The saturation field of the Hubbard model with exchange on a two-dimensional net with triangles, four-rings and five sites per cell

Spin-½ electrons move on an infinite two-dimensional lattice with sites A, B, C, D and E in each cell. Each cell's bonds, with the far end's cell offset in brackets, are of four types:
  α: A–B, A–C, B–C
  β: A–D, B–D, C–D
  γ: D–E
  δ: E–E(0,1), E–E(1,1)
Coordination numbers are 3 for A, B and C, 4 for D, and 5 for E.

  H = Σ_bonds [−t T_ij + J S_i·S_j] + Σ_sites U d_i,

with T_ij = Σ_σ (c†_iσ c_jσ + h.c.), n_i = n_i↑ + n_i↓, d_i = n_i↑ n_i↓ and S_i the spin at i. Here t = 1, J = 2 and U = 16. There is n = 1 electron per site. A field adds −ω times the total Sᶻ. What is the least ω = ω_c at which the state with all spins up is a ground state?

Bounds are rounded outwards (lower ones down, upper ones up), and Lanczos's values of Δ up. Percentages come from the printed bounds.

A lower bound on ω_c. The polarized state cannot hop, and is an eigenstate of H with energy 0.9 per site. If one flipped spin changes H by Δ, a dilute gas of them wins for ω < −Δ. Apply −S⁻_D + 4 S⁻_E, summed over the cells R with phase exp(ik·R) at k = (0, π). Lanczos's recursion from this state has the diagonal elements −156/17, ≈11.384, ≈10.088, ≈8.2809, ≈7.0436 and squared couplings 5380/289, ≈24.119, ≈27.829, ≈39.230. Numbers marked ≈ are rounded from exact fractions, which the later steps use. Two vectors give Δ ≤ −10.0452, and further ones −10.0942, −10.0984 and −10.0991.
A larger basis has every configuration, up to translation, that H reaches in a few steps from a flip within one site. With 101 of them, the lowest Δ is about −5.564 at k = (0, 0), −6.481 at (0, π/2), −10.099 at (0, π), −5.759 at (π/2, 0), −6.003 at (2π/3, −2π/3), −8.125 at (2π/3, 2π/3) and −6.476 at (π, 0). At k = (0, π) the proved bounds are:
steps | configurations | ω_c is at least
1 | 23 | 10.0570
2 | 45 | 10.0974
3 | 101 | 10.0992
4 | 221 | 10.0993
Going on to 761 configurations adds nothing at this precision.
The flip can also fall apart. A hole at k = (0, π) changes H by at most −6.7316, and a distant down electron at k = (0, 0) by at most 9.2397, which together prove nothing.

An upper bound. Spread the terms of one cell of H − ωSᶻ − μ Σ n_i over equivalent places in a cluster operator h, or in several (I, II, …). The whole is then a positive sum of symmetric copies of these, so if all spins up is lowest in each, it is an exact ground state. The table has the least ω for which this was proved, with each type of term's total shared equally and with the shares optimized. In equal sharing, each of several clusters counts once for every symmetric copy that it has per cell. The equivalent sites are A ~ B ~ C. Sites are named by position, so B10 is site B of cell (1,0).
row | sites | bonds | equal weights | optimized | excess over 10.0993 | seconds
(a) | D00 E00; A00 B00; A00 D00; E00 E01 | 1γ; 1α; 1β; 1δ | 13.680 | 11.962 | 18% | 0.4
(b) | A00 B00 D00; D00 E00 E01 | 1α 2β; 1γ 1δ | 12.138 | 11.861 | 17% | 0.2
(c) | A00 B00 D00 E00; E00 E01 E11 E12 | 1α 2β 1γ; 4δ | 17.917 | 10.903 | 8.0% | 0.2
(d) | A00 B00 D00 E00; D00 E00 E01 E11 | 1α 2β 1γ; 1γ 2δ | 16.234 | 11.003 | 8.9% | 0.7
(e) | A00 B00 D00 E00 E01 | 1α 2β 1γ 1δ | 12.019 | 11.856 | 17% | 0.2
(f) | A00 B00 C00 D00 E00 E01 | 3α 3β 1γ 1δ | 12.017 | 11.855 | 17% | 0.6
(g) | A00 B00 C00 D00 E00 D01 E01 | 3α 3β 2γ 1δ | 11.908 | 11.848 | 17% | 2
(h) | A00 B00 C00 D00 E00 E01 E11 | 3α 3β 1γ 2δ | 13.963 | 10.996 | 8.9% | 1

Row (a), with sites numbered from 1 as listed, has bonds γ 12 in I, α 12 in II, β 12 in III and δ 12 in IV. At ω = 11.97 and μ = 8.012, take
  h on I = −T_12 + 2 S_1·S_2 + 16.892 d_1 − 0.208 d_2 − 8.454 n_1 + 0.104 n_2 − 7.416 Sᶻ_1 − 1.382 Sᶻ_2.
  h on II = −3 T_12 + 6 S_1·S_2 + 7.737(d_1 + d_2)/2 − 4.189(n_1 + n_2)/2 − 18.278(Sᶻ_1 + Sᶻ_2)/2.
  h on III = −3 T_12 + 6 S_1·S_2 + 40.263 d_1 − 0.892 d_2 − 19.847 n_1 + 0.442 n_2 − 17.632 Sᶻ_1 − 4.554 Sᶻ_2.
  h on IV = −2 T_12 + 4 S_1·S_2 + 16.208(d_1 + d_2)/2 − 8.116(n_1 + n_2)/2 − 10.588(Sᶻ_1 + Sᶻ_2)/2.
All spins up has −12.249, −11.828, −28.998 and −12.41. With Sᶻ lower by ½, 1, 3/2, … the lowest levels exceed that by about 0.001, 0.002, 7.33, 8.80 on I; 1.84, 0.008, 10.98, 18.28 on II; 0.002, 0.006, 17.34, 22.19 on III; 3.69, 0.003, 8.99, 10.59 on IV. So ω_c ≤ 11.97. The table's 11.962 has a separate certificate, not shown, with less rounded coefficients.

Row (b) has bonds α 12, β 13 23 in I and γ 12, δ 23 in II. At ω = 11.87 and μ = 7.989, take
  h on I = −3 T_12 − 3(T_13 + T_23)/2 + 6 S_1·S_2 + 6(S_1·S_3 + S_2·S_3)/2 + 48(d_1 + d_2)/2 − 0.352 d_3 − 23.967(n_1 + n_2)/2 + 0.216 n_3 − 35.61(Sᶻ_1 + Sᶻ_2)/2 − 3.852 Sᶻ_3.
  h on II = −T_12 − 2 T_23 + 2 S_1·S_2 + 4 S_2·S_3 + 16.352 d_1 + 18.57 d_2 − 2.57 d_3 − 8.205 n_1 − 9.274 n_2 + 1.285 n_3 − 8.018 Sᶻ_1 − 6.567 Sᶻ_2 − 5.303 Sᶻ_3.
All spins up has −40.482 and −24.638. The levels exceed that by about 0.002, 0.005, 10.17, 12.75, 34.38, 39.46 on I; 0.002, 0.005, 4.89, 7.61, 14.54, 19.89 on II. So ω_c ≤ 11.87. The table's 11.861 has a separate certificate.

Row (c) has bonds α 12, β 13 23, γ 34 in I and δ 12 13 24 34 in II. At ω = 10.91 and μ = 7.894, take
  h on I = −3 T_12 − 3(T_13 + T_23)/2 − T_34 + 6 S_1·S_2 + 6(S_1·S_3 + S_2·S_3)/2 + 2 S_3·S_4 + 48(d_1 + d_2)/2 + 16 d_3 − 0.218 d_4 − 23.682(n_1 + n_2)/2 − 7.894 n_3 + 0.108 n_4 − 32.73(Sᶻ_1 + Sᶻ_2)/2 − 10.91 Sᶻ_3 − 1.4 Sᶻ_4.
  h on II = −2(T_12 + T_13 + T_24 + T_34)/4 + 4(S_1·S_2 + S_1·S_3 + S_2·S_4 + S_3·S_4)/4 + 16.218(d_1 + d_2 + d_3 + d_4)/4 − 8.002(n_1 + n_2 + n_3 + n_4)/4 − 9.51(Sᶻ_1 + Sᶻ_2 + Sᶻ_3 + Sᶻ_4)/4.
All spins up has −50.488 and −11.757. The levels exceed that by about 0.001, 0.004, 6.71, 7.57, 18.14, 19.79, 42.19, 45.04 on I; 1.69, 0.001, 2.74, 1.23, 5.11, 4.76, 8.82, 9.51 on II. So ω_c ≤ 10.91. The table's 10.903 has a separate certificate.

Row (c) is best, and equal weights reach only 11.908. Result: 10.0993 ≤ ω_c ≤ 10.903. So no larger complex can lie more than 0.8037 per flip below the best of the trial states. The upper bound comes from the separate certificate for row (c).